Extending a lower bound as orbitals are added: two Si–H σ bonds and one Si–O σ bond of silanol with its Si–O–H3 angle at 125°

Silanol (H₄OSi, SMILES O[SiH3]), with its Si–O–H3 angle set to 125°. Bond lengths in Å: O–Si 1.62; Si–H5 1.45; Si–H6 1.46. We keep 6 electrons in 6 localized RHF/6-31G* orbitals, and freeze the other 20. Filled in the mean field: 1 = σ(O–Si), 2 = σ(Si–H6), 3 = σ(Si–H5). Empty: 4 = σ*(Si–H5), 5 = σ*(Si–H6), 6 = σ*(O–Si).

Let a_p and b_p remove an up and a down electron from orbital p, and E_pq = a_p†a_q + b_p†b_q. Then H = Σ h_pq E_pq + ½ Σ (pq|rs) (E_pq E_rs − δ_qr E_ps) is defined by these rounded integrals, with h_pq = h_qp and (pq|rs) = (qp|rs) = (rs|pq). Any others are set to zero. That can drop small repulsion integrals, apart from their mean field, which we add to h. With that and the rounding, this H is only a model of the active space. Energies are in millihartree.
h11 = −2937, h22 = −2232, h33 = −2254, h44 = −1614, h55 = −1618, h66 = −1730, h12 = −62, h13 = −86, h14 = −6, h15 = 1, h16 = −49, h23 = −64, h24 = −53, h25 = −85, h26 = 46, h34 = −82, h35 = −52, h36 = 51, h45 = −60, h46 = 28, h56 = 64
(11|11) = 849, (11|22) = 272, (11|33) = 282, (11|44) = 320, (11|55) = 320, (11|66) = 488, (22|22) = 597, (22|33) = 267, (22|44) = 294, (22|55) = 494, (22|66) = 310, (33|33) = 598, (33|44) = 501, (33|55) = 295, (33|66) = 313, (44|44) = 468, (44|55) = 313, (44|66) = 326, (55|55) = 461, (55|66) = 328, (66|66) = 393
(14|14) = 10, (15|15) = 10, (16|16) = 95, (24|24) = 16, (25|25) = 113, (26|26) = 20, (34|34) = 114, (35|35) = 16, (36|36) = 19, (45|45) = 22, (46|46) = 26, (56|56) = 26
(11|12) = 6, (11|13) = 10, (11|14) = −31, (11|15) = −35, (11|16) = 150, (11|25) = 45, (11|26) = −33, (11|34) = 42, (11|36) = −33, (11|45) = −12, (11|46) = −57, (11|56) = −53, (22|15) = 21, (22|16) = −27, (22|24) = −6, (22|25) = −81, (22|34) = 42, (22|35) = 34, (22|36) = 10, (22|45) = 24, (22|46) = 16, (22|56) = −8, (33|14) = 22, (33|16) = −24, (33|24) = 35, (33|25) = 42, (33|26) = 10, (33|34) = −81, (33|35) = −6, (33|36) = −6, (33|45) = 24, (33|46) = −10, (33|56) = 17, (44|14) = 16, (44|16) = −17, (44|24) = 22, (44|25) = 41, (44|34) = −62, (44|36) = −7, (44|45) = 14, (44|46) = −8, (44|56) = 6, (55|15) = 14, (55|16) = −17, (55|25) = −59, (55|26) = −6, (55|34) = 41, (55|35) = 21, (55|45) = 14, (55|56) = −7, (66|13) = 6, (66|14) = −8, (66|15) = −9, (66|16) = 36, (66|23) = 7, (66|24) = 6, (66|25) = 41, (66|26) = −7, (66|34) = 40, (66|36) = −7, (66|46) = −16, (66|56) = −14
(12|25) = 8, (13|34) = 8, (13|46) = −6, (14|16) = −21, (15|16) = −21, (15|46) = 6, (16|46) = −15, (16|56) = −11, (23|24) = 7, (23|25) = 9, (23|34) = 10, (23|35) = 7, (23|45) = 6, (24|25) = 11, (24|35) = 6, (24|45) = 13, (25|34) = 8, (25|45) = −6, (26|36) = 7, (26|46) = 6, (26|56) = 18, (34|35) = 11, (34|45) = −6, (35|36) = 6, (35|45) = 14, (36|46) = 18, (36|56) = 6

We have numbered the empty orbitals roughly in order of falling occupation, from a preliminary diagonalization of the whole active space. We begin with orbitals 1 to 5, dropping every term of H that has another, and then bring back orbital 6. H, E₀, the operators and the sums over orbitals always refer to the orbitals kept so far.

E₀ is the lowest energy of this finite-basis H for 6 electrons with total spin 0. ⟨H⟩ is linear in the moments γ_pq = ⟨E_pq⟩ and Γ(pq|rs) = ⟨E_pq E_rs⟩ − δ_qr γ_ps, the spin-free one- and two-electron reduced density matrices (RDMs). As H is real, we can take the state to be real, with γ_pq = γ_qp and Γ(pq|rs) = Γ(rs|pq) = Γ(qp|sr). Minimizing ⟨H⟩ over all values of the moments that meet a chosen set of necessary conditions is a semidefinite program, and gives a lower bound (the variational 2-RDM method, or bootstrap).

Our operators are the excitations E_pq, the triplet excitations M_pq = √6 b_p†a_q, the singlet pairs S_pq = b_q a_p + b_p a_q, the triplet pairs T_pq = √6 a_q a_p, the hole pairs S† and T†, and c_p = √2 a_p and c†. The square roots only clear fractions. Averaging a state over all directions of its spin leaves γ and Γ unchanged, so we always do so, for trial states too. Then γ and Γ determine the averages of our operators' products. Normal ordering gives
⟨E_pq†E_rs⟩ = δ_pr γ_qs + Γ(qp|rs)
⟨M_pq†M_rs⟩ = 3δ_pr γ_qs − Γ(qp|rs) − 2Γ(qs|rp)
⟨S_pq†S_rs⟩ = Γ(pr|qs) + Γ(ps|qr)

The N-representability conditions that we impose are:
- Sum rules, two for the number of electrons and one for the total spin: Σ γ_pp = 6, Σ_r Γ(pq|rr) = 5γ_pq and Σ_r Γ(pr|rq) = −γ_pq.
- Box bounds: 0 ≤ γ_pp ≤ 2, 0 ≤ Γ(pp|qq) ≤ 4, and any other γ is within ±1 and Γ within ±2.
- ⟨A†A⟩ ≥ 0 for each single operator A above.
- The square O†O has ⟨O†O⟩ ≥ 0 for every real combination O of the operators in a chosen basis, so that their moment matrix ⟨A†B⟩ is positive semidefinite. It has a block for each type of operator, and the constant 1 counts as type E. Complete blocks give the P (S, T), Q (S†, T†) and G (E, M) conditions.

This H is small enough to diagonalize, so we do that first. To make a trial state, we take the main kets of the exact lowest state, and optimize and round their amplitudes. This trial state, which we don't normalize, gives an upper bound. In its kets, pq creates the singlet pair a_p†b_q† + a_q†b_p†, and pp creates a_p†b_p†.
ψ = 500|11 22 33⟩ − 42|11 22 44⟩ − 42|11 33 55⟩ − 4|11 22 45⟩ − 4|11 22 55⟩ − 4|11 33 44⟩ − 4|11 33 45⟩ + 4|11 44 55⟩ + 2|11 22 34⟩ − 2|11 23 44⟩ + 2|11 23 45⟩ − 2|11 23 55⟩ − 2|13 22 44⟩ − 2|22 33 44⟩ − 2|22 33 55⟩
Its energy is U ≈ −9537.981, and its correlation energy, counted from its first ket, is 20. The orbitals hold 2.00, 1.99, 1.99, 0.01 and 0.01 electrons. By the gap we mean U minus the lower bound, and by a gain or loss a rise or fall of the lower bound. We also solve with complete blocks beforehand, and use that bound and E₀ to judge our progress and decide when to stop.

We start with these operators in the basis:
Complete blocks: S†, T†
The bound is then −9635.5.

At each step we look for single operators or small groups that would rule out the current minimizer, and shortlist them, mainly by cheap estimates that use ψ. We try each candidate by solving again, and keep the one that raises the bound most per operator. Those that we show or work through are picked afterwards: the winner, and a sample that favours large gains and violations. Choices are made before rounding, and ties or very near ties are broken arbitrarily. Gains, losses and computed bounds follow from the rounded gaps, so a very small gain or loss shows as zero. Moments, matrix entries, weights and other diagnostics are each rounded from unrounded values, so they can disagree in the last digits, or show as zero when small. Numbers are computed in floating point unless they are called proved. Proved bounds are rounded outwards, and the windows between them come from the printed numbers, as do percentages. By the minimizer we mean the optimal moments, taken near their analytic centre if they aren't unique.

In tables, O combines the new operators, and perhaps some already in the basis, so that its square has a negative average at the minimizer.

Steps 1 and 2, showing only what we keep:
step | gap | add | O | ⟨O†O⟩ | in ψ | gain
1 | 97.5 | S44, S55 | S44 + S55 | −7.6 | 0.07 | 39.6
2 | 57.9 | S34 | S34 − S44 | −0.78 | 0.032 | 24.2

The dual solution is a certificate: it writes ⟨H⟩ as the bound plus nonnegative terms, such as weighted squares. A term's slack is its value in ψ, so the slacks add up to the gap and show where the bound, or ψ, falls short. In a tight certificate, an operator's square can therefore have a large weight only if the operator nearly annihilates ψ. A certificate's split into squares isn't unique, so squares that we quote in different places can come from different splits.

Step 3. The gap is 33.7. We try 22 candidates, and show 9.
Terms with most slack, taking at most one from each block: the square of S24† + 0.23 S45† − 0.23 S25† − 0.21 S34† + … with weight 163 has 20.
(a) The minimizer has Γ(25|44) = −0.16 (0.00 in ψ; coefficient 82 in ⟨H⟩, counting every term with this moment), Γ(24|45) = −0.17 (0.00 in ψ; coefficient 26 in ⟨H⟩), γ44 = 0.05, Γ(22|44) = 0.07, Γ(24|42) = 0.01, Γ(44|55) = 0.03 and Γ(45|54) = −0.01. For O = M24 − 0.9 M54,
⟨O†O⟩ = [3γ44 − 2Γ(22|44) − Γ(24|42)] + 0.81[3γ44 − 2Γ(44|55) − Γ(45|54)] + 1.8[Γ(24|45) + 2Γ(25|44)] = 0.00 + 0.08 − 0.88 = −0.80, against 0.036 in ψ.
Adding M24 and M54 gains 12.3.
(b) The minimizer has γ55 = 0.04, Γ(22|55) = 0.00, Γ(25|52) = 0.00 and Γ(44|44) = 0.01. For O = M25 − M44,
⟨O†O⟩ = [3γ55 − 2Γ(22|55) − Γ(25|52)] + [3γ44 − 3Γ(44|44)] + 2[2Γ(24|45) + Γ(25|44)] = 0.12 + 0.12 − 1.00 = −0.76, against 0.044 in ψ.
Adding M25 and M44 gains 13.3.
(c) The minimizer has Γ(25|55) = 0.17 (0.00 in ψ; coefficient −118 in ⟨H⟩) and Γ(55|55) = 0.03. For O = S25 − 0.9 S55,
⟨O†O⟩ = [Γ(22|55) + Γ(25|52)] + 1.62Γ(55|55) − 3.6Γ(25|55) = 0.00 + 0.05 − 0.61 = −0.56, against 0.023 in ψ.
Adding S25 gains 20.1.
Gains from other candidates: E24 and E54 → 8.4; E25 and E55 → 9.9; M25 and M55 → 14.2; S22 → 0.6; S35 → 2.4; S45 → 3.3.
We keep S25, which takes a singlet pair from σ(Si–H6) and σ*(Si–H6). Since S25 takes an electron from the nearly empty σ*(Si–H6), it nearly annihilates ψ, and its square averages to only 0.0003 there. The new certificate has S25 in the square of S25 − 0.54 S55 − 0.4 S34 + 0.07 S44, with weight 92, and its cross terms with S25 supply all of the coefficient 26 of Γ(24|54) in ⟨H⟩.

Step 4. The gap is 13.63. We try 22 candidates, and show 9.
Terms with most slack: the square of S34† + 0.91 S25† − 0.8 S35† + 0.59 S14† + … with weight 39 has 3.9; the square of S34 − 0.7 S44 + 0.59 S25 − 0.53 S55 with weight 45 has 1.3.
(a) The minimizer has Γ(45|55) = 0.14 (0.00 in ψ; coefficient 28 in ⟨H⟩), Γ(44|55) = 0.04, Γ(45|54) = 0.00 and Γ(55|55) = 0.01. For O = S45 − S55,
⟨O†O⟩ = [Γ(44|55) + Γ(45|54)] + 2Γ(55|55) − 4Γ(45|55) = 0.04 + 0.02 − 0.56 = −0.50, against 0.024 in ψ.
Adding S45 gains 3.28.
(b) The minimizer has Γ(35|44) = 0.063 (0.00 in ψ; coefficient 0 in ⟨H⟩), Γ(34|45) = 0.06 (0.00 in ψ; coefficient −12 in ⟨H⟩), γ44 = 0.029, Γ(33|44) = 0.01 and Γ(34|43) = 0.00. For O = M54 + 0.8 M34,
⟨O†O⟩ = [3γ44 − 2Γ(44|55) − Γ(45|54)] + 0.64[3γ44 − 2Γ(33|44) − Γ(34|43)] − 1.6[Γ(34|45) + 2Γ(35|44)] = 0.01 + 0.04 − 0.30 = −0.25, against 0.070 in ψ.
Adding M34 and M54 gains 0.85.
Gains from other candidates: E24 and E55 → 0.63; M24 and M44 → 0.62; M25 and M45 → 1.00; M35 and M44 → 0.86; M45 and M55 → 0.03; S22 → 1.63; S33 → 2.50.
We keep S45, which takes a singlet pair from σ*(Si–H5) and σ*(Si–H6). Since S45 takes an electron from the nearly empty σ*(Si–H6), it nearly annihilates ψ, and its square averages to only 0.0008 there. The new certificate has S45 in the square of S25 + 0.96 S34 − 0.44 S44 − 0.44 S55 − 0.41 S45, with weight 32, and its cross terms with S45 supply 23 of the coefficient 28 of Γ(45|55) in ⟨H⟩.

Steps 5 to 11, showing only what we keep:
step | gap | add | O | ⟨O†O⟩ | in ψ | gain
5 | 10.35 | S33 | S44 + 0.1 S33 | −0.036 | 0.0016 | 3.24
6 | 7.11 | S22 | S55 − 0.9 S25 + 0.2 S22 | −0.080 | 0.054 | 2.41
7 | 4.70 | S35 | S35 − 0.9 S44 | −0.23 | 0.037 | 0.50
8 | 4.20 | S14 | S44 + 0.8 S14 + 0.1 S33 | −0.039 | 0.011 | 0.29
9 | 3.91 | S24 | S24 − 0.8 S55 | −0.14 | 0.032 | 0.25
10 | 3.66 | E25, E43, E52 | E25 + 0.2 E43 + 0.1 E52 | −0.066 | 0.077 | 0.85
11 | 2.805 | M34, M43, M52 | M34 − 0.1 M43 − 0.05 M52 | −0.015 | 0.015 | 0.948

With 16 operators added, the gap is 1.857. We stop here to keep the program small. We try removing each operator in turn, but drop none.

The sum-of-squares certificate for the conditions that we chose, rounded to rational numbers and verified in exact arithmetic, proves E₀ ≥ −9539.839.

With the trial state, we have proved −9539.839 ≤ E₀ ≤ −9537.981, a window of 1.858, or 9.3% of ψ's correlation energy. Our earlier diagonalization gave E₀ ≈ −9538.050, so the lower bound is off by 1.789 and the upper by 0.069.

Now bring back orbital 6, σ*(O–Si). That can lower E₀, so the last lower bound need not hold.

As before, we first diagonalize H, solve with complete blocks, and make a trial state:
ψ = 500|11 22 33⟩ − 42|11 22 44⟩ − 42|11 33 55⟩ − 23|22 33 66⟩ − 5|11 22 66⟩ − 5|11 33 66⟩ + 5|22 33 56⟩ − 4|11 22 45⟩ − 4|11 22 55⟩ − 4|11 33 44⟩ − 4|11 33 45⟩ + 4|11 44 55⟩ + 4|22 33 46⟩ + 2|11 22 34⟩ − 2|11 22 56⟩ − 2|11 23 44⟩ + 2|11 23 45⟩ − 2|11 23 55⟩ + 2|11 23 66⟩ − 2|13 22 44⟩ − 2|16 22 33⟩ − 2|22 33 55⟩ + 2|22 44 66⟩ + 2|33 55 66⟩
Its energy is U ≈ −9543.440, and its correlation energy, counted from its first ket, is 25. The orbitals hold 2.00, 1.99, 1.99, 0.01, 0.01 and 0.01 electrons, each rounded separately.

With the basis that we have, the bound is −13196.

No operator in the basis acts on the new orbital yet. So for as long as box bounds account for over 30% of the gap, we try whole classes of operators that do, and keep the class that gains most per operator if it closes at least a fifth of the gap. The gap is 3653.
The off-diagonal moments that lower the minimizer's energy most, relative to ψ, are Γ(11|16) = −2 (−0.01 in ψ; coefficient 300 in ⟨H⟩), Γ(11|46) = 2 (0.00 in ψ; coefficient −114 in ⟨H⟩) and Γ(11|56) = 2 (0.00 in ψ; coefficient −106 in ⟨H⟩).
add | gain
E16, E26, E36, E46, E56 | 22
E16, E26, E36, E46, E56, E61, E62, E63, E64, E65, E66 | 978
E61, E62, E63, E64, E65 | 11
M16, M26, M36, M46, M56 | 49
M16, M26, M36, M46, M56, M61, M62, M63, M64, M65, M66 | 1285
M61, M62, M63, M64, M65 | 12
S16, S26, S36, S46, S56, S66 | 1179
S16†, S26†, S36†, S46†, S56†, S66† | 2484
T16, T26, T36, T46, T56 | 27
T16†, T26†, T36†, T46†, T56† | 302
We keep S16†, S26†, S36†, S46†, S56† and S66†.

The gap is 1169.
Terms with most slack: 68(2 − Γ(11|46)) has 136; 48(2 + Γ(12|61)) has 96.
Off the diagonal, the energy is lowered most by Γ(11|46) = 2 (0.00 in ψ; coefficient −114 in ⟨H⟩), Γ(11|56) = 2 (0.00 in ψ; coefficient −106 in ⟨H⟩), Γ(11|26) = 2 (0.00 in ψ; coefficient −66 in ⟨H⟩) and Γ(11|36) = 2 (0.00 in ψ; coefficient −66 in ⟨H⟩).
add | gain
E16, E26, E36, E46, E56 | 117
E16, E26, E36, E46, E56, E61, E62, E63, E64, E65, E66 | 219
E61, E62, E63, E64, E65 | 56
M16, M26, M36, M46, M56 | 97
M16, M26, M36, M46, M56, M61, M62, M63, M64, M65, M66 | 215
M61, M62, M63, M64, M65 | 32
S16, S26, S36, S46, S56, S66 | 107
T16, T26, T36, T46, T56 | 21
T16†, T26†, T36†, T46†, T56† | 915
We keep T16†, T26†, T36†, T46† and T56†.

Steps 1 to 10, showing only what we keep:
step | gap | add | O | ⟨O†O⟩ | in ψ | gain
1 | 254.0 | S36 | S34 − S36 | −1.8 | 0.01 | 111.6
2 | 142.4 | S66 | S44 + S66 | −5.4 | 0.04 | 65.8
3 | 76.6 | S46 | S45 + S46 | −3.1 | <0.01 | 30.0
4 | 46.6 | S56 | S56 − S66 | −3.8 | 0.01 | 12.9
5 | 33.7 | S15 | S56 − 0.9 S15 | −0.23 | 0.012 | 7.9
6 | 25.83 | M54 | M34 − M54 | −0.26 | 0.085 | 2.91
7 | 22.92 | S16 | S16 + 0.6 S45 + 0.6 S66 | −0.071 | 0.0056 | 2.08
8 | 20.84 | M25, M66 | M66 − 0.9 M25 | −0.38 | 0.036 | 3.00
9 | 17.84 | M64 | M34 + M64 | −0.32 | 0.087 | 2.25
10 | 15.59 | S11 | S16 + S66 − 0.7 S46 + 0.1 S11 | −0.043 | 0.0094 | 1.51

Step 11. The gap is 14.08. We try 32 candidates, and show 10.
Terms with most slack: the square of T16† + 0.48 T15† − 0.26 T24† − 0.24 T26† + … with weight 27 has 2.4; the square of S11† + 0.51 S23† + 0.43 S22† + 0.34 S33† + … with weight 81 has 2.0; the square of S16 + 0.77 S66 + 0.67 S24 + 0.65 S55 + … with weight 25 has 0.7.
Off the diagonal, the energy is lowered most by Γ(11|16) = −0.04 (−0.01 in ψ; coefficient 300 in ⟨H⟩), Γ(11|26) = 0.13 (0.00 in ψ; coefficient −66 in ⟨H⟩), Γ(24|33) = −0.07 (0.00 in ψ; coefficient 70 in ⟨H⟩) and Γ(16|16) = −0.14 (−0.09 in ψ; coefficient 95 in ⟨H⟩).
add | O | ⟨O†O⟩ | in ψ | gain
E15, E24, E64 | E64 + 0.8 E15 − 0.6 E24 | −0.46 | 0.015 | 2.25
E26 | E26 − 0.1 E43 | −0.011 | 0.020 | 0.04
E65 | E25 + E65 | −0.29 | 0.029 | 0.98
M14 | M14 + M66 | −0.23 | 0.002 | 1.37
M22 | M22 + 0.9 M34 − 0.1 M43 | −0.019 | 0.0046 | 0.15
M24 | M24 − M64 | −0.23 | 0.045 | 1.19
M55 | M55 + 0.5 M64 | −0.022 | 0.012 | 0.21
M65 | M65 + 0.9 M25 | −0.20 | 0.078 | 0.81
S23 | S66 + 0.1 S23 + 0.07 S11 | −0.023 | 0.020 | 1.11
T14, T56 | T56 + 0.9 T14 | −0.64 | 0.035 | 1.28
We keep M14, which moves an electron from σ*(Si–H5) to σ(O–Si) and flips its spin.

Step 12. The gap is 12.71. We try 30 candidates, and show 12.
Slack in each block or other part of the certificate, leaving out any that rounds to zero: single operators 0.2, E 0.3, M 0.7, S 1.6, S† 3.7, T† 6.2.
(a) The minimizer has Γ(26|36) = −0.133 (−0.01 in ψ; coefficient 14 in ⟨H⟩), Γ(11|11) = 1.99, Γ(12|13) = 0.01, Γ(16|16) = −0.13, Γ(22|33) = 3.94, Γ(23|32) = −1.97 and Γ(66|66) = 0.012. For O = S66 + 0.1 S23 + 0.06 S11,
⟨O†O⟩ = 2Γ(66|66) + 0.01[Γ(22|33) + Γ(23|32)] + 0.0072Γ(11|11) + 0.4Γ(26|36) + 0.24Γ(16|16) + 0.024Γ(12|13) = 0.024 + 0.020 + 0.014 − 0.053 − 0.031 + 0.000 = −0.026, against 0.018 in ψ.
Adding S23 gains 1.10.
(b) The minimizer has Γ(15|64) = −0.175 (0.00 in ψ; coefficient 12 in ⟨H⟩), γ44 = 0.02, γ66 = 0.01, Γ(11|44) = 0.04, Γ(14|41) = −0.02, Γ(14|65) = 0.18, Γ(55|66) = 0.02 and Γ(56|65) = −0.01. For O = M14 − M56,
⟨O†O⟩ = [3γ44 − 2Γ(11|44) − Γ(14|41)] + [3γ66 − 2Γ(55|66) − Γ(56|65)] + 2[Γ(14|65) + 2Γ(15|64)] = 0.00 + 0.00 − 0.34 = −0.34, against 0.015 in ψ.
Adding M56 gains 1.50.
Gains from other candidates: E15, E24 and E64 → 2.63; E63 → 0.10; M15 → 1.23; M15 and M46 → 2.87; M16 → 1.47; M22 → 0.15; M26 → 0.32; M46 → 0.01; M65 → 0.91; T14 and T56 → 1.48.
We keep M56, which moves an electron from σ*(O–Si) to σ*(Si–H6) and flips its spin.

Step 13. The gap is 11.21. We try 29 candidates, and show 7.
(a) The minimizer has Γ(15|46) = −0.188 (0.00 in ψ; coefficient 12 in ⟨H⟩), γ44 = 0.02, γ66 = 0.013, Γ(11|66) = 0.01, Γ(16|45) = 0.19, Γ(16|61) = 0.00, Γ(44|55) = 0.01 and Γ(45|54) = 0.00. For O = M16 − 0.9 M54,
⟨O†O⟩ = [3γ66 − 2Γ(11|66) − Γ(16|61)] + 0.81[3γ44 − 2Γ(44|55) − Γ(45|54)] + 1.8[2Γ(15|46) + Γ(16|45)] = 0.02 + 0.03 − 0.33 = −0.28, against 0.048 in ψ.
Adding M16 gains 1.42.
(b) The minimizer has Γ(25|64) = 0.078 (0.00 in ψ; coefficient 0 in ⟨H⟩), γ44 = 0.022, Γ(22|44) = 0.02, Γ(24|42) = −0.02, Γ(24|65) = −0.03, Γ(55|66) = 0.020 and Γ(56|65) = −0.01. For O = M56 + 0.9 M24,
⟨O†O⟩ = [3γ66 − 2Γ(55|66) − Γ(56|65)] + 0.81[3γ44 − 2Γ(22|44) − Γ(24|42)] − 1.8[Γ(24|65) + 2Γ(25|64)] = 0.009 + 0.037 − 0.227 = −0.181, against 0.015 in ψ.
Adding M24 gains 1.07.
Gains from other candidates: E15 and E64 → 1.59; E46 → 0.04; E65 → 0.86; M26 → 0.33; M65 → 0.91.
We keep M16, which moves an electron from σ*(O–Si) to σ(O–Si) and flips its spin.

Step 14. The gap is 9.79. We try 31 candidates, and show 10.
Terms with most slack: the square of T26† + 0.93 T24† + 0.19 T23† + 0.18 T14† + … with weight 12 has 1.7; the square of S11† + 0.94 S23† + 0.88 S22† + 0.79 S33† + … with weight 30 has 1.5.
Off the diagonal, the energy is lowered most by Γ(11|16) = −0.035 (−0.008 in ψ; coefficient 300 in ⟨H⟩), Γ(11|26) = 0.10 (0.00 in ψ; coefficient −66 in ⟨H⟩), Γ(24|33) = −0.07 (0.00 in ψ; coefficient 70 in ⟨H⟩) and Γ(34|34) = −0.201 (−0.167 in ψ; coefficient 114 in ⟨H⟩).
add | O | ⟨O†O⟩ | in ψ | gain
E34, E65 | E34 + E65 | −0.32 | 0.029 | 0.92
E65 | E25 + E65 | −0.28 | 0.029 | 0.85
M15 | M15 + 0.8 M64 | −0.056 | 0.029 | 0.23
M24 | M24 − M64 | −0.23 | 0.045 | 1.18
M33 | M33 + 0.8 M25 − 0.08 M52 | −0.0088 | 0.0019 | 0.17
M65 | M65 + 0.9 M34 | −0.21 | 0.078 | 0.89
S23 | S66 + 0.1 S23 + 0.06 S11 | −0.020 | 0.018 | 1.04
T25, T45 | T25 + T45 | −0.42 | 0.002 | 0.50
T25, T56 | T25 + T56 | −0.62 | 0.002 | 0.85
T26, T46 | T26 − 0.9 T46 | −0.36 | 0.014 | 0.48
We keep M24, which moves an electron from σ*(Si–H5) to σ(Si–H6) and flips its spin. The new certificate has M24 in the square of M24 − 0.88 M66 − 0.68 M64 + 0.43 M34 + …, with weight 6.3, and its cross terms with M24 supply 11 of the coefficient 12 of Γ(24|66) in ⟨H⟩.

Step 15. The gap is 8.61. We try 29 candidates, and show 13.
Slack by part: single operators 0.3, E 0.3, M 1.0, S 1.5, S† 3.1, T† 2.4.
(a) The minimizer has Γ(25|56) = −0.071 (0.00 in ψ; coefficient 0 in ⟨H⟩), γ55 = 0.023, Γ(25|52) = 0.00 and Γ(56|65) = 0.00. For O = E25 + E65,
⟨O†O⟩ = [γ55 + Γ(25|52)] + [γ55 + Γ(56|65)] + 2Γ(25|56) = 0.023 + 0.023 − 0.142 = −0.096, against 0.029 in ψ.
Adding E65 gains 0.75.
(b) The minimizer has Γ(26|36) = −0.129 (−0.01 in ψ; coefficient 14 in ⟨H⟩), Γ(11|11) = 1.99, Γ(12|13) = 0.01, Γ(16|16) = −0.11, Γ(22|33) = 3.93, Γ(23|32) = −1.96 and Γ(66|66) = 0.010. For O = S66 + 0.1 S23 + 0.06 S11,
⟨O†O⟩ = 2Γ(66|66) + 0.01[Γ(22|33) + Γ(23|32)] + 0.0072Γ(11|11) + 0.4Γ(26|36) + 0.24Γ(16|16) + 0.024Γ(12|13) = 0.020 + 0.020 + 0.014 − 0.052 − 0.026 + 0.000 = −0.024, against 0.018 in ψ.
Adding S23 gains 1.00.
Gains from other candidates: E26 and E55 → 0.66; M22 → 0.32; M23 → 0.21; M26 → 0.35; M26 and M55 → 1.18; M33 → 0.33; M42 → 0.07; M65 → 0.68; S12 → 0.11; T15, T25 and T56 → 0.86; T25 and T56 → 0.76.
We keep S23, which takes a singlet pair from σ(Si–H6) and σ(Si–H5).

With 27 operators added, the gap is 7.61. We stop here to keep the program small. We try removing each operator in turn, and drop T45† and T46†, which add little. The gap is then 7.70.

The sum-of-squares certificate for the conditions that we chose, rounded to rational numbers and verified in exact arithmetic, proves E₀ ≥ −9551.15. These are some of its main squares:
weight | operator | slack
347 | S11† + 0.23 S16† + 0.05 S66† − 0.05 S14† + … | 0.2
134 | S33† − 0.4 S34† + 0.1 S44† − 0.06 S35† + … | 0.5
117 | S22† − 0.48 S25† + 0.1 S55† + 0.04 S23† + … | 0.4
117 | E25 + 0.1 E52 + 0.04 E43 | 0.4
62 | M34 − 0.2 M54 + 0.11 M64 + 0.1 M25 + … | 0.3
To see why S11† and S66† go together, note that S11†|22 33 66⟩ = S66†|11 22 33⟩. These kets have amplitudes −23 and 500 in ψ, so they cancel in S11† + 0.046 S66†. Its square averages to 0.0014 in ψ, against 0.010 for S11† alone.
Note that S33†|11 22 44⟩ = S44†|11 22 33⟩. These kets have amplitudes −42 and 500 in ψ, so they cancel in S33† + 0.084 S44†. Its square averages to 0.0013 in ψ, against 0.029 for S33† alone.
Note that S22†|11 33 55⟩ = S55†|11 22 33⟩. These kets have amplitudes −42 and 500 in ψ, so they cancel in S22† + 0.084 S55†. Its square averages to 0.0012 in ψ, against 0.029 for S22† alone.

With the trial state, we have proved −9551.15 ≤ E₀ ≤ −9543.43, a window of 7.72, or 31% of ψ's correlation energy. Our earlier diagonalization gave E₀ ≈ −9543.69, so the lower bound is off by 7.46 and the upper by 0.26.

Here is a summary, with the gaps that complete blocks would leave, alone and with the T1 and T2 conditions (⟨O†O + OO†⟩ ≥ 0 for every cubic O):
orbitals | operators kept | gap | with P, Q and G | with T1 and T2 too
5 | 41 | 1.857 | 0.505 | 0.068
6 | 66 | 7.70 | 1.994 | 0.259